Two-sided bounds on the four lowest ¹P° levels of the two-electron ion with Z = 1.1

Two electrons move in continuous space around a fixed nucleus of charge 1.1. In atomic units,
H = p₁²/2 + p₂²/2 − 1.1/r₁ − 1.1/r₂ + 1/r₁₂.
The ¹P° sector has L = 1, odd parity and symmetry in the positions of 1 and 2. Its continuum starts at E∞ = −0.605, the 1s energy of the one-electron ion. Enclose its lowest levels E₁ ≤ E₂ ≤ E₃ ≤ E₄, relative to the binding energies Bₖ = E∞ − Eₖ.

Bounds and the final ranges are rounded outwards (lower ends down, upper ends up). Gaps, shortfalls and percentages in the text come from the printed numbers, unless stated otherwise.

Dropping the repulsion. Removing the positive term 1/r₁₂ lowers every level and leaves the hydrogenic energies −0.605/n₁² − 0.605/n₂², of which those with both particles above 1s lie in the continuum. So E₁ ≥ −0.7562500 (1s2p), E₂ ≥ −0.6722223 (1s3p), E₃ ≥ −0.6428125 (1s4p), E₄ ≥ −0.6292000 (1s5p) and E₅ ≥ −0.6218056 (1s6p). These products are symmetrized. The radial functions begin 1s ∝ exp(−1.1r), 2p ∝ r exp(−0.55r), 3p ∝ r(1 − 0.183r) exp(−0.3667r), 4p ∝ r(1 − 0.275r + 0.0151r²) exp(−0.275r) and 5p ∝ r(1 − 0.33r + 0.02904r² − 7.10e-4r³) exp(−0.22r).

Bazley's projection. Part of the repulsion can be put back: summed over the lowest j of these states, Cauchy–Schwarz gives 1/r₁₂ ≥ Σ |m⟩(D⁻¹)ₘₙ⟨n| with Dₘₙ = ⟨m|r₁₂|n⟩. For 1s2p, 1s3p, 1s4p and 1s5p,
D ≈ [4.64, −1.61, −0.677, −0.409; −1.61, 11.4, −3.40, −1.39; −0.677, −3.40, 21.0, −5.79; −0.409, −1.39, −5.79, 33.2],
D⁻¹ ≈ [0.232, 0.0383, 0.0156, 0.00719; 0.0383, 0.100, 0.0196, 0.00808; 0.0156, 0.0196, 0.0542, 0.0105; 0.00719, 0.00808, 0.0105, 0.0324],
whose diagonal keeps 81%, 80%, 78% and 73% of their mean repulsions 0.286, 0.125, 0.0697 and 0.0445. Adding such a matrix, unrounded, to the j energies and diagonalizing gives the bounds below, for some of the j tried. States left out keep their energies, and are named in brackets where they set a bound.
j | up to | E₁ ≥ | E₂ ≥ | E₃ ≥ | E₄ ≥ | E₅ ≥
1 | 1s2p | −0.6722223 (1s3p) | −0.6428125 (1s4p) | −0.6292000 (1s5p) | −0.6218056 (1s6p) | −0.6173470 (1s7p)
2 | 1s3p | −0.6428125 (1s4p) | −0.6292000 (1s5p) | −0.6218056 (1s6p) | −0.6173470 (1s7p) | −0.6144532 (1s8p)
4 | 1s5p | −0.6218056 (1s6p) | −0.6173470 (1s7p) | −0.6144532 (1s8p) | −0.6124692 (1s9p) | −0.6110500 (1s10p)
5 | 1s6p | −0.6173470 (1s7p) | −0.6144532 (1s8p) | −0.6124692 (1s9p) | −0.6110500 (1s10p) | −0.6100000 (1s11p)
6 | 1s7p | −0.6144532 (1s8p) | −0.6124692 (1s9p) | −0.6110500 (1s10p) | −0.6100000 (1s11p) | −0.6092014 (1s12p)
20 | 1s21p | −0.6062849 | −0.6062500 (1s22p) | −0.6061437 (1s23p) | −0.6060504 (1s24p) | −0.6059680 (1s25p)
52 | 1s53p | −0.6062849 | −0.6055657 | −0.6053168 | −0.6052075 (1s54p) | −0.6052022
53 | 1s54p | −0.6062849 | −0.6055657 | −0.6053168 | −0.6052022 | −0.6052000 (1s55p)
56 | 1s57p | −0.6062849 | −0.6055657 | −0.6053168 | −0.6052022 | −0.6051799 (1s58p)
59 | 1s60p | −0.6062849 | −0.6055657 | −0.6053168 | −0.6052022 | −0.6051626 (1s61p)
60 | 1s61p | −0.6062849 | −0.6055657 | −0.6053168 | −0.6052022 | −0.6051574 (1s62p)

Temple and Lehmann. Take the bound on E₅ as ρ = −0.6051574. No level lies between E₄ and ρ, so (H − E₄)(H + 0.6051574) ≥ 0. Any ψ with ⟨H⟩ < −0.6051574 and variance σ² then gives E₄ ≥ ⟨H⟩ − σ²/(−0.6051574 − ⟨H⟩). Temple's bound uses the fourth Rayleigh–Ritz function, and Lehmann's the function that maximizes the right-hand side, among
ψ = [w₂P(Ω) + w₁P(Ω − 2)] exp(−1.1r₁ − 0.018r₂) + [w₂P(Ω − 2) + w₁P(Ω − 3)] exp(−1.1r₁ − 0.14r₂) + w₂P(Ω − 2) exp(−1.3r₁ − 1.3r₂) + (1 ↔ 2),
where wⱼ = xⱼ + iyⱼ, and each P(n) is any polynomial of degree n in r₁, r₂, r₁₂ (absent for n < 0). For φ = w₂ exp(−1.1r₁ − 0.018r₂), with θᵢ the angle at particle i,
Hφ/φ ≈ −0.605162 − 1.064/r₂ + 1/r₁₂,
[H, r₁₂]φ/φ ≈ −3/r₁₂ + 1.1 cos θ₁ + 0.018 cos θ₂ + w₁/(w₂r₁₂),
so a factor 1 + 0.5r₁₂ cancels φ's pole at r₁₂ = 0. The table gives the Ritz upper bound, that function's variance, the two lower bounds, and the gap from Lehmann to Ritz.
Ω | terms | Ritz | σ² | Temple | Lehmann | gap/B₄ | seconds
1 | 4 | 0.20095 | 1.30 | – | – | – | 0.01
2 | 13 | −0.60141 | 3.09e-4 | – | – | – | 0.05
3 | 33 | −0.60519596 | 8.49e-8 | −0.6074 | −0.605262 | 0.33 | 0.1
4 | 69 | −0.60520003 | 4.13e-8 | −0.60617 | −0.605232 | 0.16 | 0.4
5 | 126 | −0.60520023 | 8.76e-9 | −0.60541 | −0.605225 | 0.12 | 1
6 | 209 | −0.60520024 | 1.53e-9 | −0.605236 | −0.6052100 | 0.049 | 3
Up to Ω = 2 the Ritz value exceeds −0.6051574, so no lower bound is given. Interval arithmetic certifies −0.6052100 ≤ E₄ ≤ −0.60520024, and the upper bound gives the scale B₄ ≈ 0.0002002.

Where the slack in E₄ is. By quadrature, each range of the larger distance holds these shares of the Ritz function's probability and variance:
max(r₁, r₂) | probability at Ω = 5 | σ² at Ω = 3 | σ² at Ω = 5
below 0.5 | < 0.1% | 1.9% | 6.4%
0.5 to 10 | < 0.1% | 64.7% | 71.6%
10 to 400 | 56.4% | 33.3% | 21.7%
400 to 900 | 43.6% | 0.1% | 0.3%
above 900 | < 0.1% | < 0.1% | < 0.1%

Level 3. The lower bound on E₄ now serves as ρ = −0.60521, with
ψ = [w₂P(Ω) + w₁P(Ω − 2)] exp(−1.1r₁ − 0.022r₂) + [w₂P(Ω − 2) + w₁P(Ω − 3)] exp(−1.1r₁ − 0.16r₂) + w₂P(Ω − 2) exp(−1.3r₁ − 1.3r₂) + (1 ↔ 2). Its first term has Hφ/φ ≈ −0.605242 − 1.056/r₂ + 1/r₁₂.
Ω | terms | Ritz | σ² | Temple | Lehmann | gap/B₃ | seconds
1 | 4 | −0.00061 | 0.122 | – | – | – | 0.01
2 | 13 | −0.605303 | 3.33e-7 | −0.6089 | −0.60544 | 0.44 | 0.05
3 | 33 | −0.605312 | 2.08e-7 | −0.6074 | −0.605347 | 0.11 | 0.1
4 | 69 | −0.605312 | 5.16e-8 | −0.60582 | −0.605331 | 0.061 | 0.4
5 | 126 | −0.605312 | 1.00e-8 | −0.605411 | −0.605327 | 0.048 | 0.9
6 | 209 | −0.6053129 | 1.33e-9 | −0.605326 | −0.6053170 | 0.013 | 3
Up to Ω = 1 the Ritz value exceeds −0.60521, so no lower bound is given. So −0.6053170 ≤ E₃ ≤ −0.6053129, and the upper bound gives the scale B₃ ≈ 0.0003129.

A certificate of 10 terms:
ψ = (1 − 0.0682r₂ − 0.000306r₁₂ + 0.00108r₂² + 0.00000592r₂r₁₂ − 0.00000426r₂³ − 0.0000000236r₂²r₁₂) w₂ exp(−1.1r₁ − 0.022r₂) + (−0.929 − 0.139r₂ − 0.00893r₁₂) w₂ exp(−1.1r₁ − 0.16r₂) + (1 ↔ 2)
has ⟨H⟩ ≈ −0.6052728 and σ² ≈ 4.65e-9. Subtracting 4.65e-9/0.0000628 gives E₃ ≥ −0.605347, which is 0.11 B₃ short of the upper bound. Refitting without each term in turn, with unrounded coefficients, multiplies the shortfall by 1.1, 1.4, 1.0, 2.1, 1.0, 3.2, 1.1, 1.1, 1.1, 1.0. With so few terms the bound is still weaker than Bazley's −0.6053168.

What mattered for E₃. With the space at Ω = 5 restricted in one way at a time, the unrounded bounds lie this far from the unrounded Ritz value at Ω = 6, in units of B₃:
restriction | terms | Ritz above | Lehmann below
full space | 126 | 1.1e-5 | 0.043
without exp(−1.1r₁ − 0.16r₂) | 96 | 9.1e-4 | 0.060
without exp(−1.3r₁ − 1.3r₂) | 106 | 5.7e-5 | 0.055
no r₁₂ in P | 57 | 0.0015 | 0.067
even powers of r₁₂ in P | 80 | 2.4e-4 | 0.059
P linear in r₁₂ | 93 | 1.4e-5 | 0.047
P quadratic in r₁₂ | 113 | 1.1e-5 | 0.043
only the factor w₂ | 96 | 1.7e-5 | 0.048
exact cusps for each factor and exponential | 86 | 0.0087 | 0.061

Level 2. The lower bound on E₃ now serves as ρ = −0.605317, with
ψ = [w₂P(Ω) + w₁P(Ω − 2)] exp(−1.1r₁ − 0.03r₂) + w₂P(Ω − 2) exp(−1.3r₁ − 1.3r₂) + (1 ↔ 2). Its first term has Hφ/φ ≈ −0.60545 − 1.04/r₂ + 1/r₁₂.
Ω | terms | Ritz | σ² | Temple | Lehmann | gap/B₂ | seconds
1 | 4 | −0.605546 | 6.95e-7 | −0.6086 | −0.60599 | 0.80 | 0.02
2 | 12 | −0.605555 | 1.085e-6 | −0.6102 | −0.60566 | 0.19 | 0.04
3 | 28 | −0.605555 | 9.30e-7 | −0.6095 | −0.605574 | 0.034 | 0.08
4 | 55 | −0.605555 | 7.20e-7 | −0.6086 | −0.605567 | 0.022 | 0.2
5 | 96 | −0.6055562 | 5.13e-7 | −0.6078 | −0.6055657 | 0.017 | 0.6
6 | 154 | −0.6055564 | 3.35e-7 | −0.6070 | −0.6055657 | 0.017 | 1
7 | 232 | −0.6055565 | 2.01e-7 | −0.60640 | −0.6055656 | 0.016 | 4
At Ω = 2, by the unrounded values, Lehmann gives up about 6.7e-5 in ⟨H⟩ to cut σ² from 1.085e-6 to 2.88e-8. So −0.6055656 ≤ E₂ ≤ −0.6055565, and the upper bound gives the scale B₂ ≈ 0.0005565.

A certificate of 9 terms:
ψ = (r₂ − 0.078r₁₂ − 0.12r₂² + 0.043r₁r₂ − 0.043r₁r₁₂ + 0.00046r₁₂² + 0.0013r₂³ − 0.0005r₁r₂² + 0.0005r₁r₂r₁₂) w₂ exp(−1.1r₁ − 0.03r₂) + (1 ↔ 2)
has ⟨H⟩ ≈ −0.6054152 and σ² ≈ 1.58e-8. Subtracting 1.58e-8/0.0000982 gives E₂ ≥ −0.605577, which is 0.037 B₂ short of the upper bound. Refitted without each term in turn, the shortfall grows by factors of 1.0, 1.1, 2.0, 1.1, 1.1, 1.2, 5.4, 1.2, 1.2. With so few terms the bound is still weaker than Bazley's −0.6055657.

Uncertified moments of three trial functions for E₂, where a cusp is the mean logarithmic slope of ψ at contact:
function | Ritz, Ω = 2 | Lehmann, Ω = 2 | Ritz, Ω = 7
⟨r₁⟩ = ⟨r₂⟩ | 63.06 | 88.59 | 63.06
⟨r₁₂⟩ | 124.8 | 175.8 | 124.8
⟨1/r₁₂⟩ | 0.01101 | 0.006199 | 0.01114
cusp in r₁ (Kato's value: −1.1) | −1.100 | −1.100 | −1.100

Level 1. The lower bound on E₂, rounded down, now serves as ρ = −0.605566, with
ψ = [w₂P(Ω) + w₁P(Ω − 2)] exp(−1.1r₁ − 0.034r₂) + w₂P(Ω − 2) exp(−1.3r₁ − 1.3r₂) + (1 ↔ 2). Its first term has Hφ/φ ≈ −0.605578 − 1.032/r₂ + 1/r₁₂.
Ω | terms | Ritz | σ² | Temple | Lehmann | gap/B₁ | seconds
0 | 1 | −0.6061 | 9.06e-7 | −0.6078 | −0.6078 | 1.4 | 0.01
1 | 4 | −0.606226 | 2.09e-6 | −0.6094 | −0.60638 | 0.12 | 0.01
2 | 12 | −0.606247 | 2.72e-6 | −0.6103 | −0.606290 | 0.034 | 0.04
3 | 28 | −0.606250 | 2.40e-6 | −0.6098 | −0.606281 | 0.025 | 0.08
4 | 55 | −0.606251 | 1.85e-6 | −0.6090 | −0.606280 | 0.023 | 0.3
5 | 96 | −0.606252 | 1.27e-6 | −0.6082 | −0.606280 | 0.022 | 0.7
6 | 154 | −0.606252 | 7.87e-7 | −0.6074 | −0.606279 | 0.022 | 2
7 | 232 | −0.606253 | 4.40e-7 | −0.60690 | −0.606278 | 0.020 | 5
At Ω = 2, by the unrounded values, Lehmann gives up about 5.0e-4 in ⟨H⟩ to cut σ² from 2.72e-6 to 9.90e-8. So −0.606278 ≤ E₁ ≤ −0.606253, and the upper bound gives the scale B₁ ≈ 0.001253.

A certificate of 8 terms:
ψ = (r₂ + 0.063r₁₂ + 0.07r₂² − 0.055r₁r₂ + 0.055r₁r₁₂ − 0.00015r₂³ + 0.00027r₁r₂r₁₂ − 0.00027r₁r₁₂²) w₂ exp(−1.1r₁ − 0.034r₂) + (1 ↔ 2)
has ⟨H⟩ ≈ −0.6057488 and σ² ≈ 9.7467e-8. Subtracting 9.7467e-8/0.0001828 gives E₁ ≥ −0.606282, which is 0.023 B₁ short of the upper bound. Refitted without each term in turn, the shortfall grows by factors of 1.1, 1.8, 2.2, 1.4, 1.4, 1.3, 1.1, 1.1.

Lehmann's bound on E₁ at Ω = 5, with other proved values of ρ, each rounded down, and its shortfall from the upper bound −0.606253:
level that ρ bounds, and how | ρ | E₁ ≥ | shortfall/B₁
E₂, Bazley, j = 20 | −0.60625 | −0.93 | 260
E₂, as above | −0.605566 | −0.606280 | 0.022

What follows. Far out, the outer electron feels −0.1/r, so B = 0.005/ν² defines an effective quantum number ν. For E₃ and E₄ Lehmann's bound is not the best one, and the better one is used for Bₖ. One unit of energy is about 27.211 eV, and the approximate values come from the lower ends. The last 3 columns show how far each lower bound falls short of the best upper one, divided by that level's scale.
k | Bₖ | ≈ Bₖ in eV | ν | no repulsion | Bazley | Lehmann
1 | 0.001253 to 0.001278 | 0.0341 | 1.97 to 2.00 | 120 | 0.025 | 0.020
2 | 0.0005565 to 0.0005656 | 0.0151 | 2.97 to 3.00 | 120 | 0.017 | 0.016
3 | 0.0003129 to 0.0003168 | 0.00851 | 3.97 to 4.00 | 120 | 0.012 | 0.013
4 | 0.00020024 to 0.00020220 | 0.00545 | 4.97 to 5.00 | 120 | 0.0098 | 0.049